Exactly solvable pieces for the mixed-spin (3/2, 1/2) Heisenberg model on a planar tiling (3³; 3⁹), J = (1, 1/3)

Spins 3/2 (A sites) and 1/2 (B sites) sit on an infinite planar tiling with the polygons (3³; 3⁹) around its vertices. Its 2D cell has two sites (A, B), and A(1,0) is A shifted by (1,0) cells. Each cell's six bonds form two symmetry classes:
class 1, J₁ = 1: A–A(1,0), A–A(0,1), A–A(1,−1) (making a connected net)
class 2, J₂ = 1/3: A–B, A–B(−1,0), A–B(0,−1) (making a connected net)
H = Σ J Sᵢ·Sⱼ counts each bond once, with ħ = 1. Bound the ground-state energy per site, e.

Decimal bounds are rounded outwards (lower ones down, upper ones up). Gaps and percentages come from the printed numbers.

Let cₖ be the mean of ⟨S·S⟩ over class k. The classes have 3/2 and 3/2 bonds per site, so e = (3/2)c₁ + (1/2)c₂. An operator inequality on a small piece, averaged over its symmetry copies, constrains c₁ and c₂ in any state. Minimizing e under such constraints gives a lower bound. A piece's sites are numbered as listed, and a sum of spins shares its letter with its quantum number.

Single bonds allow −15/4 ≤ c₁ ≤ 9/4 for spins 3/2 and 3/2 and −5/4 ≤ c₂ ≤ 3/4 for spins 1/2 and 3/2, so e ≥ −25/4, with the optimum c = (−15/4, −5/4).

Stars.
(a) On the six-arm star {A, A(1,0), A(−1,0), A(0,1), A(0,−1), A(1,−1), A(−1,1)}, K = S₂+…+S₇ and T = S₁+K give S₁·K = (1/2)T(T+1) − (1/2)K(K+1) − 15/8, with minimum −15 at (K, T) = (9, 15/2) (next −27/2 at (8, 13/2), then −12 at (7, 11/2)). Its six bonds of class 1 give 6c₁ ≥ −15, which the last optimum's −45/2 violates.
(b) On the nine-arm star {A, B, B(−1,0), B(0,−1), A(1,0), A(−1,0), A(0,1), A(0,−1), A(1,−1), A(−1,1)}, K = S₂+…+S₁₀ and T = S₁+K give S₁·K = (1/2)T(T+1) − (1/2)K(K+1) − 15/8, with minimum −69/4 at (K, T) = (21/2, 9) (next −63/4 at (19/2, 8), then −57/4 at (17/2, 7)). Its bonds 1–5, 1–6, 1–7, 1–8, 1–9, 1–10 (class 1) and 1–2, 1–3, 1–4 (class 2) give 6c₁ + 3c₂ ≥ −69/4, which the last optimum's −105/4 violates.
By (a) and (b), e = (1/12)(6c₁) + (1/6)(6c₁ + 3c₂) ≥ −5/4 − 23/8 = −33/8, now at c = (−5/2, −3/4).

Simplices.
(c) On the triangle {A, A(1,0), A(1,−1)}, T = S₁+S₂+S₃ gives S₁·S₂ + S₁·S₃ + S₂·S₃ = (1/2)T(T+1) − 45/8, with minimum −21/4 at T = 1/2 (next −15/4 at 3/2, then −5/4 at 5/2). Its three bonds of class 1 give 3c₁ ≥ −21/4, which the last optimum's −15/2 violates.
(d) On the tetrahedron {B, A, A(1,0), A(0,1)}, T = S₁+S₂+S₃+S₄ gives S₁·S₂ + S₁·S₃ + S₁·S₄ + S₂·S₃ + S₂·S₄ + S₃·S₄ = (1/2)T(T+1) − 6, with minimum −6 at T = 0 (next −5 at 1, then −3 at 2). Its bonds 2–3, 2–4, 3–4 (class 1) and 1–2, 1–3, 1–4 (class 2) give 3c₁ + 3c₂ ≥ −6, which the last optimum's −39/4 violates.
By (c) and (d), e = (1/3)(3c₁) + (1/6)(3c₁ + 3c₂) ≥ −7/4 − 1 = −11/4, now at c = (−7/4, −1/4).

Complete multipartite pieces gain nothing, as c = (−7/4, −1/4) still satisfies all 3 inequalities kept for these pieces, which aren't listed here.

Pieces with weighted inner bonds.
(e) On the tetrahedron {B, A, A(1,0), A(0,1)}, K = S₂+S₃+S₄ and T = S₁+K give 3S₁·K + S₂·S₃ + S₂·S₄ + S₃·S₄ = (3/2)T(T+1) − K(K+1) − 27/4, with minimum −15/2 at (K, T) = (1/2, 0) and (3/2, 1) (next −13/2 at (5/2, 2), then −9/2 at (1/2, 1) and (7/2, 3)). Its bonds 2–3, 2–4, 3–4 (class 1) and 1–2, 1–3, 1–4 (class 2), counted with their weights, give 3c₁ + 9c₂ ≥ −15/2, which the last optimum's −15/2 just meets.
(f) On the three-triangle windmill {A, A(1,0), A(0,1), A(−1,0), A(−1,1), A(0,−1), A(1,−1)}, K = S₂+S₃, L = S₄+S₅, M = S₆+S₇, N = K+L+M and T = S₁+N give 4S₁·N + 3S₆·S₇ + 3S₄·S₅ + 3S₂·S₃ = 2T(T+1) − 2N(N+1) + (3/2)M(M+1) + (3/2)L(L+1) + (3/2)K(K+1) − 165/4, with minimum −195/4 at (K, L, M, N, T) = (1, 1, 1, 3, 3/2), (1, 1, 2, 4, 5/2), (1, 2, 2, 5, 7/2) and (2, 2, 2, 6, 9/2) (next −183/4), up to swapping like groups of sites. Its nine bonds of class 1, counted with their weights, give 33c₁ ≥ −195/4, which the last optimum's −231/4 violates.
By (e) and (f), e = (1/18)(3c₁ + 9c₂) + (4/99)(33c₁) ≥ −5/12 − 65/33 = −105/44, now at c = (−65/44, −15/44).

Trial states give upper bounds.
Point the spins in a plane, with A at 0°, B at 35°, and turn them by 125° and 240° per cell along the two axes. Then c₁ = (3/4)cos 115° + (3/4)cos 120° + (3/4)cos 125° and c₂ = (1/4)cos 35° + (1/4)cos 90° + (1/4)cos 155°, so e ≤ −1.6941.
Put B down and A up, reversing with each step along the second axis. Then 2 of 3 and 2 of 3 bonds are antiparallel, so c = (−3/4, −1/4) and e ≤ −5/4 = −1.25.
On each antiparallel bond, with i up and j down, now apply exp(−2iθ SˣᵢSʸⱼ), and write s = sin θ, u = cos θ. These gates commute, and a partner of spin S shortens a site's mean spin by u^(2S). Summing 2S over a site's partners gives m = 14 (A) and 6 (B). With g = uᵐ⁻¹, a gated bond's ⟨S·S⟩ is multiplied by gᵢgⱼ + s(gᵢ + gⱼ), and any other's by u^(2S) for each partner that its ends don't share:
  c₁ = (3/4)u¹⁴ − (3/2)u²⁶ − 3su¹³
  c₂ = (1/4)u⁸ − (1/2)u¹⁸ − (1/2)su⁵ − (1/2)su¹³
At s = 0.1, c ≈ (−0.89826, −0.31221) and e ≤ −1.5034.
Or isolate the braced square {A, A(1,0), A(0,1), A(1,−1)}, repeated by (2,−2) and (1,1), and leave the other four spins unpolarized. Rotation-averaged ground states make all other bonds vanish. On {A, A(1,0), A(0,1), A(1,−1)}, K = S₃+S₄ and T = S₁+S₂+K give S₁·S₂ + S₁·K + S₂·K = (1/2)T(T+1) − (1/2)K(K+1) − 15/4, with minimum −39/4 at (K, T) = (3, 0). So e ≤ (−39/4)/8 = −39/32 = −1.21875.

Each row keeps the pieces above it, except in the last column. Gaps run from the exact fractions above to the −1.6941 of the coplanar state, relative to its magnitude.
pieces added | inequalities kept for these pieces (the strongest for each left side) | e ≥ | gap | e ≥ from these and single bonds
single bonds | 4 | −6.2500 | 269% | −6.2500
stars | 7 | −4.1250 | 143% | −4.1250
simplices | 3 | −2.7500 | 62% | −2.7500
complete multipartite pieces | 3 | −2.7500 | 62% | −4.8750
pieces with weighted inner bonds | 111 | −2.3864 | 41% | −2.3864
The last column also rests on:
  4c₁ ≥ −12, from equal weights on the square {A, A(1,0), A(0,1), A(1,−1)} (opposite corners first)
  4c₁ + 2c₂ ≥ −27/2, from equal weights on the complete bipartite graph of 2 + 3 sites {A, A(1,0), B, A(0,1), A(1,−1)}
  for complete multipartite pieces, e = (1/8)(4c₁) + (1/4)(4c₁ + 2c₂) ≥ −3/2 − 27/8 = −39/8
Of the inequalities kept in all rows together, 116 aren't printed above, as no bound in the table needs them.

So −2.3864 ≤ e ≤ −1.6941. The coplanar state, with c ≈ (−1.12215, −0.02179), leaves slack 3.9374 in (e) and 11.7191 in (f). Multiplied by 1/18 and 4/99, that is 32% and 68% of the gap of 0.6923. With e ≤ −1.6941, single bonds and the lettered inequalities force −1.478 ≤ c₁ ≤ −0.958; c₂ ≥ −0.514.